Forces and potentials from energy bounds for ¹A₁′, ³A₂″ and ³E′ in two electrons on five charges 3/2 (trigonal bipyramid, R = 1.5 bohr)

Two electrons move in the continuum around fixed point charges: X(1) and X(2) are the poles of a trigonal bipyramid with every edge R, and X(3), X(4) and X(5) go round its equator, where R = 1.5. In atomic units Ĥ = h₁ + h₂ + 1/r₁₂, with h = −∇²/2 − (3/2)/r_X(1) − (3/2)/r_X(2) − (3/2)/r_X(3) − (3/2)/r_X(4) − (3/2)/r_X(5). Energies omit the Coulomb energy among the centres, 9·(9/4)/1.5 + (9/4)/2.449 ≈ 14.419. The point group is D3h, with X(1) at (0, 0, 1.22) and X(3) at (0.87, 0, 0) and the others placed by symmetry. In each of the sectors ¹A₁′ (totally symmetric), ³A₂″ (transforming like z) and ³E′ (transforming like x), the levels are E₀ ≤ E₁ ≤ …, with each multiplet counted once. What does an enclosure of E₀ prove about the exact state?

Bounds are rounded outwards (lower ones and ρ down, upper ones up), and the factor 2λ + 2c − s is rounded up. Relative widths come from the printed numbers.

Certified lower bounds on the levels of h include −5.899 (1a₁′), −4.566 (1a₂″), −4.362 (1e′), −3.611 (2a₁′), −2.689 (2e′), −2.253 (2a₂″) and −2.217 (3e′). Their sums bound the levels of Ĥ, as the repulsion is positive. Bazley's projection, 1/r₁₂ ≥ (Q r₁₂ Q)⁻¹ with Q spanned by the pairs of 32 orbitals, restores part of it:

sector | some low configurations without repulsion | Bazley's E₀ ≥ | Bazley's E₁ ≥
¹A₁′ | (1a₁′)² −11.798, 1a₁′ 2a₁′ −9.510, (1a₂″)² −9.132 | −10.920 | −8.887
³A₂″ | 1a₁′ 1a₂″ −10.465, 1a₂″ 2a₁′ −8.177, 1a₁′ 2a₂″ −8.152 | −9.860 | −7.742
³E′ | 1a₁′ 1e′ −10.261, 1a₁′ 2e′ −8.588, 1a₁′ 3e′ −8.116 | −9.621 | −8.036

A normalized ψ of K correlated Gaussians has λ = ⟨Ĥ⟩ and r = (Ĥ − λ)ψ. Even with half its kinetic energy, h is certified to stay above −7.1. So with T the electrons' kinetic energy and any s > 0, Ĥ + c ≥ (T + s)/2 for c = 14.2 + s/2. Given ρ ≤ E₁ and μ ≥ ⟨r|(Ĥ + c)⁻¹|r⟩, the weighted Temple inequality bounds λ − E₀ by ε = μ(ρ + c)/(ρ − λ). Where Bazley's bound on E₀ is closer, ε is the distance to that. The part χ of ψ orthogonal to the exact state lies above ρ and has ⟨χ|Ĥ − E₀|χ⟩ ≤ ε, so ‖χ‖² ≤ b = ε/(ρ − λ) and ⟨χ|T|χ⟩ ≤ τ = 2ε + (2λ + 2c − s)b. By hydrogen's inequality ⟨χ|1/r|χ⟩ ≤ ‖χ‖‖∇χ‖, its 1/r₁₂ is at most √(bτ), and its Σ1/r over both electrons twice that. For an operator A ≥ 0, √⟨A⟩ obeys the triangle inequality, so the exact mean lies between the two values (√⟨ψ|A|ψ⟩ ± √⟨χ|A|χ⟩)², once the larger is divided by 1 − b. Each step is rounded outwards, with μ covering the rounding of λ, and each ± has one more unit in its last digit for the rounding of the root before it. Each Σ1/r is averaged over equivalent centres.

¹A₁′ has ρ = −8.887, s = 2 and c = 15.2. Some smaller bases give:

K | λ | μ | ε | b | τ | √(T in ψ) ± √τ | exact T
16 | −10.8774 | 0.00438 | 0.0139 | 0.00699 | 0.0743 | 1.590 ± 0.274 | [1.7, 3.5]
32 | −10.87889 | 0.000669 | 0.00213 | 0.00107 | 0.0114 | 1.591 ± 0.108 | [2.19, 2.89]
64 | −10.879118 | 6.77×10⁻⁵ | 0.000215 | 0.000108 | 0.00115 | 1.5911 ± 0.0341 | [2.42, 2.65]

At K = 128 (90 s), λ = −10.8791399 and μ = 9.18×10⁻⁶. Rounding up, ε = 0.0000291, b = 0.0000291/1.9921399 = 1.47×10⁻⁵, τ = 2·0.0000291 + 6.65·1.47×10⁻⁵ = 0.000156 and √(bτ) = 4.79×10⁻⁵.

A | mean in ψ | its root ± √(bound in χ) | exact mean | relative width
T | 2.53171 | 1.5911 ± 0.0126 | [2.491, 2.572] | 3.2%
1/r₁₂ | 0.852899 | 0.92353 ± 0.00694 | [0.840, 0.866] | 3.0%
Σ1/r_X(1) | 1.661015 | 1.28880 ± 0.00980 | [1.635, 1.687] | 3.1%
Σ1/r_X(3) | 2.062380 | 1.43610 ± 0.00980 | [2.034, 2.091] | 2.8%

³A₂″ has ρ = −7.742, s = 2 and c = 15.2. Some smaller bases give:

K | λ | μ | ε | b | τ | √(T in ψ) ± √τ | exact T
16 | −9.8424 | 0.00429 | 0.0153 | 0.00729 | 0.0942 | 1.800 ± 0.308 | [2.2, 4.5]
32 | −9.84391 | 0.000580 | 0.00206 | 0.000981 | 0.0127 | 1.801 ± 0.114 | [2.84, 3.68]
64 | −9.844106 | 5.83×10⁻⁵ | 0.000207 | 9.85×10⁻⁵ | 0.00128 | 1.8009 ± 0.0359 | [3.11, 3.38]

At K = 128 (98 s), λ = −9.8441258 and μ = 6.55×10⁻⁶. Rounding up, ε = 0.0000233, b = 0.0000233/2.1021258 = 1.11×10⁻⁵, τ = 2·0.0000233 + 8.72·1.11×10⁻⁵ = 0.000144 and √(bτ) = 4.00×10⁻⁵.

A | mean in ψ | its root ± √(bound in χ) | exact mean | relative width
T | 3.24328 | 1.8009 ± 0.0121 | [3.199, 3.288] | 2.7%
1/r₁₂ | 0.600577 | 0.77497 ± 0.00634 | [0.590, 0.611] | 3.5%
Σ1/r_X(1) | 1.964719 | 1.40168 ± 0.00896 | [1.939, 1.990] | 2.6%
Σ1/r_X(3) | 1.731962 | 1.31604 ± 0.00896 | [1.708, 1.756] | 2.8%

³E′ has ρ = −8.036, s = 2 and c = 15.2. Some smaller bases give:

K | λ | μ | ε | b | τ | √(T in ψ) ± √τ | exact T
16 | −9.5984 | 0.00643 | 0.0226 | 0.0145 | 0.179 | 1.871 ± 0.425 | [2.0, 5.4]
32 | −9.60061 | 0.00104 | 0.00477 | 0.00305 | 0.0376 | 1.872 ± 0.195 | [2.8, 4.3]
64 | −9.600987 | 0.000147 | 0.000673 | 0.000431 | 0.00532 | 1.8722 ± 0.0731 | [3.23, 3.79]

At K = 128 (93 s), λ = −9.6010321 and μ = 2.18×10⁻⁵. Rounding up, ε = 0.0000998, b = 0.0000998/1.5650321 = 6.38×10⁻⁵, τ = 2·0.0000998 + 9.20·6.38×10⁻⁵ = 0.000787 and √(bτ) = 0.000225.

A | mean in ψ | its root ± √(bound in χ) | exact mean | relative width
T | 3.50514 | 1.8722 ± 0.0282 | [3.40, 3.62] | 6.3%
1/r₁₂ | 0.64078 | 0.8005 ± 0.0151 | [0.616, 0.666] | 7.8%
Σ1/r_X(1) | 1.46226 | 1.2092 ± 0.0214 | [1.41, 1.52] | 7.5%
Σ1/r_X(3) | 2.08004 | 1.4422 ± 0.0214 | [2.01, 2.15] | 6.7%

The total energy E is E₀ ∈ [λ − ε, λ] plus the centres' own [14.4185, 14.4186]. The virial theorem gives the force on a uniform stretch, −R dE/dR = E + ⟨T⟩:

state | E | E + ⟨T⟩ | dE/dR | the frame tends to
¹A₁′ | [3.5393, 3.5395] | [6.0303, 6.1115] | [−4.075, −4.020] | expand
³A₂″ | [4.5743, 4.5745] | [7.7733, 7.8625] | [−5.242, −5.182] | expand
³E′ | [4.8173, 4.8176] | [8.2173, 8.4376] | [−5.63, −5.47] | expand

The exact means are ordered (with overlapping ones in braces) as follows.
T: ¹A₁′ < ³A₂″ < ³E′
1/r₁₂: ³A₂″ < ³E′ < ¹A₁′
Σ1/r_X(1): ³E′ < ¹A₁′ < ³A₂″
Σ1/r_X(3): ³A₂″ < {³E′, ¹A₁′}